Certified correlations of the spin-1 Heisenberg J₁–J₂ chain with three-site exchange

Each site n ∈ ℤ has a spin Sₙ of length 1 (ħ = 1), and

H = Σₙ [Sₙ·Sₙ₊₁ + 0.5 Sₙ·Sₙ₊₂ − 0.25 {Sₙ·Sₙ₊₁, Sₙ₊₁·Sₙ₊₂}],

where braces are an anticommutator. Bound the mean of O = Sₙ·Sₙ₊₁, averaged over n, in every ground state, and then other correlations.

Bounds are rounded outwards (lower ones down, upper ones up). Widths come from the printed bounds.

The spectrum of O runs from −2 to 1. A matrix-product state of bond dimension χ = 2 has energy at most U = −1.999999 per site. A ground state of H is a trial state for H + tΣₙO, so if that operator's energy is at least L(t), then t⟨O⟩ ≥ L(t) − U.

For t = 0.25, that operator is the sum of the translates of

K = 0.15 S₁·S₂ + 0.475 S₂·S₃ + 0.475 S₃·S₄ + 0.15 S₄·S₅ + 0.1 S₁·S₃ + 0.3 S₂·S₄ + 0.1 S₃·S₅ − 0.05 {S₁·S₂, S₂·S₃} − 0.15 {S₂·S₃, S₃·S₄} − 0.05 {S₃·S₄, S₄·S₅}.

The lowest sectors of K begin at −2.326 for total spin 0, −2.3391 for 1 and −1.875 for 2. So ⟨O⟩ ≥ (−2.340 + 1.999999)/0.25 ≥ −1.361.

For t = −0.25, take

K = 0.15 S₁·S₂ + 0.45 S₂·S₃ + 0.15 S₃·S₄ + 0.25 S₁·S₃ + 0.25 S₂·S₄ − 0.125 {S₁·S₂, S₂·S₃} − 0.125 {S₂·S₃, S₃·S₄}.

The lowest sectors of K begin at −1.649 for total spin 0, −1.678 for 1 and −1.015 for 2. So ⟨O⟩ ≤ (−1.678 + 1.999999)/(−0.25) ≤ −1.287.

Averaged over translations, any state's density matrix on S₁…S₆ has equal marginals on its first and last five spins. Minimizing the energy over all such matrices, at round values of t picked with hindsight from the optimization below, gives:

t | L(t) | ⟨O⟩
−0.02 | −1.97342 | ≤ −1.328
−0.01 | −1.98671 | ≤ −1.328
−0.005 | −1.99336 | ≤ −1.327
0.002 | −2.002689 | ≥ −1.345
0.005 | −2.00673 | ≥ −1.347
0.01 | −2.01345 | ≥ −1.346

With t optimized for each side (in places only coarsely), and shown rounded, the interval closes as follows. Each row rests on separate certificates, which are not printed. Widths are fractions of the operator's spectral range.

cluster | L(0) | best t found (lower, upper) | ⟨O⟩ | width | time
S₁S₂S₃ | −2.000001 | 0.0044, −0.91 | −1.430 to −0.999 | 14% | 0.3 s
S₁…S₄ | −2.000001 | 0.0044, −0.0056 | −1.430 to −1.299 | 4.4% | 0.4 s
S₁…S₅ | −2.000001 | 0.0041, −0.014 | −1.345 to −1.299 | 1.5% | 0.8 s
S₁…S₆ | −2.000001 | 0.0041, −0.0050 | −1.345 to −1.329 | 0.53% | 2 s

Without any U, S₁…S₆ allows −1.437 to 1; with U = −0.99999 (χ = 1), −1.437 to −0.411.

The same method bounds other means. The last two columns, from the density matrix that gives L(0) and from the trial state, are uncertified.

operator | spectral range | proved on S₁…S₆ | width | at L(0) | trial state
Sₙ·Sₙ₊₁ | 3 | −1.345 to −1.329 | 0.53% | −1.339 | −1.333
Sₙ·Sₙ₊₂ | 3 | 0.427 to 0.494 | 2.2% | 0.468 | 0.444
{Sₙ·Sₙ₊₁, Sₙ₊₁·Sₙ₊₂} | 7 | 3.537 to 3.608 | 1.0% | 3.581 | 3.556
(Sₙ·Sₙ₊₁)² | 3 | 1.987 to 2.035 | 1.6% | 2.017 | 2.000
Sₙ·Sₙ₊₃ | 3 | −0.297 to −0.097 | 6.7% | −0.222 | −0.148
Sₙ·Sₙ₊₄ | 3 | −0.101 to 0.494 | 20% | 0.273 | 0.049

These averages over n have consequences. The spins Sₙ and Sₙ₊₁ are entangled for at least some n, as −1.329 < −1, the limit for separable states. The term 0.5 Sₙ·Sₙ₊₂ has a positive mean energy, at least 0.213. The sign of ⟨Sₙ·Sₙ₊₄⟩ stays open.